Cluster expansion of a lattice gas on the compressed body-centred tetragonal lattice: how to share the energy among clusters

The infinite compressed body-centred tetragonal lattice consists of the integer points (x, y, z) with all three coordinates even or all odd, with metric R² = 2x² + 2y² + z². Each site has an occupation n = 0 or 1, and H = Σ V nᵢnⱼ + Σ W nᵢnⱼnₖ − Σ μ nᵢ, counting each pair once, with couplings labelled by symmetry class. W₁ acts on every image of the triangle (0,0,0), (1,1,1), (0,0,2) (4 per site). W₂ acts on every image of the triangle (0,0,0), (2,0,0), (1,1,1) (8 per site).

class | R² | example | pairs per site
1 | 4 | (0,0,0) to (0,0,2) | 1
2 | 5 | (0,0,0) to (1,1,1) | 4
3 | 8 | (0,0,0) to (2,0,0) | 2

Bound the ground-state energy per site, E₀, for (V₁, V₂, V₃, W₁, W₂, μ) = (−5, 3, 2, −2, 1, 7), (−4, 3, −2, 1, 1, 34) and (10, 8, 2, −4, 1, 62).

With spatial averages θ = ⟨n⟩, P = ⟨nᵢnⱼ⟩ and T = ⟨nᵢnⱼnₖ⟩, the energy per site is E = V₁P₁ + 4V₂P₂ + 2V₃P₃ + 4W₁T₁ + 8W₂T₂ − μθ. If a cluster's energy ε averages to E over its symmetry images, then E₀ ≥ min ε. Equal shares divide each coefficient by the number of such terms in the cluster. Optimized shares, from a linear program, move weight between terms that are congruent under the lattice's symmetries. Consistent marginals also allow differences of congruent products that are not in H, which average to zero too. Every bound is checked exactly on all states. The clusters need not be nested, and a site's letter also stands for its value.

sites | cluster | terms in θ, P₁, P₂, P₃, T₁, T₂ | states up to symmetry
6 | a (1,1,−1), b (0,0,0), c (2,0,0), d (0,2,0), e (2,2,0), f (1,1,1) | 6, 1, 8, 4, 4, 8 | 18
8 | a (1,−1,−1), b (1,1,−1), c (0,0,0), d (2,0,0), e (1,−1,1), f (1,1,1), g (0,0,2), k (2,0,2) | 8, 4, 12, 4, 8, 12 | 55
11 | a (1,1,−1), b (0,0,0), c (2,0,0), d (0,2,0), e (2,2,0), f (1,1,1), g (0,0,2), k (2,0,2), l (0,2,2), m (2,2,2), o (1,1,3) | 11, 6, 16, 8, 12, 16 | 246
13 | a (0,0,0), b (2,0,0), c (0,2,0), d (2,2,0), e (1,−1,1), f (−1,1,1), g (1,1,1), k (3,1,1), l (1,3,1), m (0,0,2), o (2,0,2), p (0,2,2), r (2,2,2) | 13, 4, 24, 12, 12, 32 | 708

The 6-site cluster can be checked by hand. The table below lists its states up to symmetry, with their sums of the terms in θ, P₁, P₂, P₃, T₁, T₂, and their energies.
For (−5, 3, 2, −2, 1, 7), equal shares for (θ, P₁, P₂, P₃, T₁, T₂) are (−7/6, −5, 3/2, 1, −2, 1), which gives ε₁ ≥ −23/3. Adding (7/3)(a + f) − (7/6)(b + c + d + e), which averages to 0, gives ε₁′ ≥ −16/3.
For (−4, 3, −2, 1, 1, 34), equal shares are (−17/3, −4, 3/2, −1, 1, 1), which gives ε₂ ≥ −80/3. Adding −(8/3)(a + f) + (4/3)(b + c + d + e), which averages to 0, gives ε₂′ ≥ −64/3.
For (10, 8, 2, −4, 1, 62), equal shares are (−31/3, 10, 4, 1, −4, 1), which gives ε₃ ≥ −112/3. Adding −(14/3)(a + f) + (7/3)(b + c + d + e), which averages to 0, gives ε₃′ ≥ −28.

abcdef | sums of its terms | 6ε₁ | 6ε₁′ | 6ε₂ | 6ε₂′ | 3ε₃ | ε₃′
000000 | 0, 0, 0, 0, 0, 0 | 0 | 0 | 0 | 0 | 0 | 0
000001 | 1, 0, 0, 0, 0, 0 | −7 | 7 | −34 | −50 | −31 | −15
000010 | 1, 0, 0, 0, 0, 0 | −7 | −14 | −34 | −26 | −31 | −8
000011 | 2, 0, 1, 0, 0, 0 | −5 | 2 | −59 | −67 | −50 | −19
000110 | 2, 0, 0, 1, 0, 0 | −8 | −22 | −74 | −58 | −59 | −15
000111 | 3, 0, 2, 1, 0, 1 | 9 | 9 | −84 | −84 | −63 | −21
001100 | 2, 0, 0, 0, 0, 0 | −14 | −28 | −68 | −52 | −62 | −16
001101 | 3, 0, 2, 0, 0, 0 | −3 | −3 | −84 | −84 | −69 | −23
001110 | 3, 0, 0, 2, 0, 0 | −9 | −30 | −114 | −90 | −87 | −22
001111 | 4, 0, 3, 2, 0, 2 | 23 | 16 | −109 | −101 | −76 | −23
011110 | 4, 0, 0, 4, 0, 0 | −4 | −32 | −160 | −128 | −112 | −28
011111 | 5, 0, 4, 4, 0, 4 | 49 | 35 | −134 | −118 | −83 | −23
100001 | 2, 1, 0, 0, 0, 0 | −44 | −16 | −92 | −124 | −32 | −20
100011 | 3, 1, 2, 0, 1, 0 | −45 | −24 | −102 | −126 | −51 | −24
100111 | 4, 1, 4, 1, 2, 2 | −28 | −14 | −106 | −122 | −61 | −25
101101 | 4, 1, 4, 0, 2, 0 | −46 | −32 | −112 | −128 | −70 | −28
101111 | 5, 1, 6, 2, 3, 4 | −11 | −4 | −110 | −118 | −71 | −26
111111 | 6, 1, 8, 4, 4, 8 | 24 | 24 | −108 | −108 | −72 | −24

For (−5, 3, 2, −2, 1, 7), take particles only where x − y ≡ 0 mod 4 (2-site cell, space group Cmmm). Its moments (θ, P₁, P₂, P₃, T₁, T₂) are (1/2, 1/2, 1/4, 0, 1/4, 0), so E₀ ≤ −5. The table gives a lowest state of each cluster under equal shares, and its lower bounds. Gaps, in brackets, are relative to the ordering energy (a uniformly random configuration’s energy minus this one’s), −3/4 + 5 = 17/4. Consistent marginals gain nothing over optimized shares on these clusters. An entry “same” repeats the bound to its left.

sites | lowest state | equal | optimized
6 | 101101 | −23/3 (63%) | −16/3 (7.8%)
8 | 01010101 | −5 | same
11 | 10110101101 | −191/33 (19%) | −16/3 (7.8%)
13 | 1111000001111 | −259/39 (39%) | −5

So E₀ = −5. On 6 sites equal shares pick 101101, which, averaged over the cluster's symmetries, gives ⟨b⟩ = 1/2 but ⟨a⟩ = 1, although these are congruent.

For (−4, 3, −2, 1, 1, 34), take particles only where x ≡ 0 mod 2 (2-site cell, space group P4/mmm). Its moments are (1/2, 1/2, 0, 1/2, 0, 0), so E₀ ≤ −21. Gaps, in brackets, are relative to the ordering energy, −29/2 + 21 = 13/2. Consistent marginals gain nothing over optimized shares on these clusters.

sites | lowest state | equal | optimized
6 | 011110 | −80/3 (87%) | −64/3 (5.1%)
8 | 11001111 | −143/6 (44%) | −21
11 | 01111011110 | −1036/33 (160%) | −64/3 (5.1%)
13 | 1111000001111 | −1076/39 (101%) | −21

So E₀ = −21.

For (10, 8, 2, −4, 1, 62), take vacancies only at (0,0,0), with periods (0,0,2), (2,2,0), (2,−2,0) (4-site cell, space group P4/mmm). Its moments are (3/4, 3/4, 1/2, 1/2, 1/2, 1/4), so E₀ ≤ −27. Gaps, in brackets, are relative to the ordering energy, −41/2 + 27 = 13/2. Consistent marginals gain nothing over optimized shares on these clusters.

sites | lowest state | equal | optimized
6 | 011110 | −112/3 (159%) | −28 (15%)
8 | 11000011 | −29 (31%) | −27
11 | 01111011110 | −1136/33 (114%) | −28 (15%)
13 | 1111110111111 | −1244/39 (75%) | −27

So E₀ = −27.

The linear programs for the two largest clusters took 0.1 s on 11 sites and 0.3 s on 13 sites.